Sharing the kinetic energy among the terms of a Coulomb-plus-logarithmic potential for bottom–charm mesons

In the continuum in three dimensions, H = −0.4∇² + V(r), in GeV and GeV⁻¹, for a reduced mass of 1.25, with V(r) = −0.3/r + 0.6 ln r. Bound the lowest level E for ℓ = 0, ℓ = 1 and ℓ = 3 by splitting H into two one-term problems. Errors, in brackets, are relative to the kinetic energy.

Bounds are rounded outwards (lower ones down, upper ones up), and the scaled levels ε are rounded down. Errors come from the printed numbers.

Give each term a share x of T = −0.4∇². The lowest level of a sum is at least the sum of the lowest levels, which by scaling are 0.225ε/x for −0.3/r and 0.6[ε − ½ ln(1.5/x)] for 0.6 ln r. Each ε is the level for coefficients of unit size. It depends on λ, where the centrifugal term is (λ² − ¼)/r². For −1/r, ε = −1/(1 + 2λ)². Validated node counts bound ε from below in the other cases. The best shares make ⟨T⟩ equal in the pieces' own ground states. Next, λ²/r² can have its own shares y, so that a piece's kinetic part is proportional to x(−d²/dr² − 1/(4r²)) + yλ²/r², and its own λ is λ√(y/x). The best y make the pieces agree on ⟨1/r²⟩ too. Moments are uncertified, as is a piece's slack, which is its energy in the true state minus its lowest level. Errors are measured from the middle of the true level's interval.

For ℓ = 0, λ = 0.5, and the true level has 0.2204997 < E < 0.2204998, ⟨T⟩ ≈ 0.459 and ⟨1/r²⟩ ≈ 2.00. With ε = −0.25 and 1.04433, equal shares give −0.1125 + 0.2970, or E ≥ 0.184 (8.0%), and ⟨T⟩ ≈ 0.225 and 0.600. Shares 0.349 and 0.651 give −0.16117 + 0.37618, or E ≥ 0.2150 (1.2%), with ⟨T⟩ ≈ 0.462 and 0.461, and ⟨1/r²⟩ ≈ 2.31 and 1.87. With both kinds of share:
term | x | y | own λ | ε | level | ⟨1/r²⟩ | share of slack
−0.3/r | 0.27 | 0.445 | 0.64190 | −0.191727 | −0.15977 | 2.02 | 72%
0.6 ln r | 0.73 | 0.555 | 0.43597 | 0.990898 | 0.37849 | 2.02 | 28%
This sums to E ≥ 0.2187 (0.39%), so y removes 67% of the error. The radial function exp(−½r/b) has ⟨H⟩ ≈ 0.1/b² − 0.15/b + 0.553671 + 0.6 ln b. At b = 0.466 that is 0.4605 − 0.3219 + 0.0955, so E ≤ 0.235 (3.2%). The radial function exp(−½(r/b)^1.3) has ⟨H⟩ ≈ 0.2355966/b² − 0.227299/b + 0.27886373 + 0.6 ln b. At b = 0.717 that is 0.4582798 − 0.3170139 + 0.0792561, so E ≤ 0.220522 (0.0048%).

For ℓ = 1, λ = 1.5, and the true level has 0.727519 < E < 0.727520, ⟨T⟩ ≈ 0.372 and ⟨1/r²⟩ ≈ 0.284. With ε = −0.0625 and 1.64114, equal shares give −0.02813 + 0.65510, or E ≥ 0.626 (27%), and ⟨T⟩ ≈ 0.0563 and 0.600. Shares 0.194 and 0.806 give −0.07249 + 0.79834, or E ≥ 0.7258 (0.46%), with ⟨T⟩ ≈ 0.374 and 0.372, and ⟨1/r²⟩ ≈ 0.311 and 0.279. With both kinds of share:
term | x | y | own λ | ε | level | ⟨1/r²⟩
−0.3/r | 0.12 | 0.225 | 2.0540 | −0.0383277 | −0.071864 | 0.285
0.6 ln r | 0.88 | 0.775 | 1.4077 | 1.59866 | 0.799206 | 0.284
This sums to E ≥ 0.72734 (0.048%), so y removes 90% of the error. The radial function r exp(−½(r/b)^1.3) has ⟨H⟩ ≈ 0.304691/b² − 0.12995/b + 0.559143 + 0.6 ln b. At b = 0.905 that is 0.372017 − 0.143591 + 0.499251, so E ≤ 0.72768 (0.043%).

For ℓ = 3, λ = 3.5, and the true level has 1.1825582 < E < 1.1825583, ⟨T⟩ ≈ 0.334 and ⟨1/r²⟩ ≈ 0.0569. With ε = −0.015625 and 2.28414, equal shares give −0.0070 + 1.0409, or E ≥ 1.033 (45%), and ⟨T⟩ ≈ 0.0141 and 0.600. Shares 0.103 and 0.897 give −0.034132 + 1.216235, or E ≥ 1.18210 (0.14%), with ⟨T⟩ ≈ 0.331 and 0.334, and ⟨1/r²⟩ ≈ 0.0592 and 0.0567. With both kinds of share:
term | x | y | own λ | ε | level | ⟨1/r²⟩
−0.3/r | 0.058 | 0.111 | 4.8419 | −0.00876091 | −0.0339863 | 0.0566
0.6 ln r | 0.942 | 0.889 | 3.4001 | 2.26015 | 1.2165255 | 0.0569
This sums to E ≥ 1.182539 (0.0058%), so y removes 96% of the error. The radial function r³ exp(−½(r/b)^1.4) has ⟨H⟩ ≈ 0.556932/b² − 0.0879194/b + 0.76326983 + 0.6 ln b. At b = 1.29 that is 0.3346746 − 0.0681546 + 0.9160552, so E ≤ 1.182576 (0.0053%).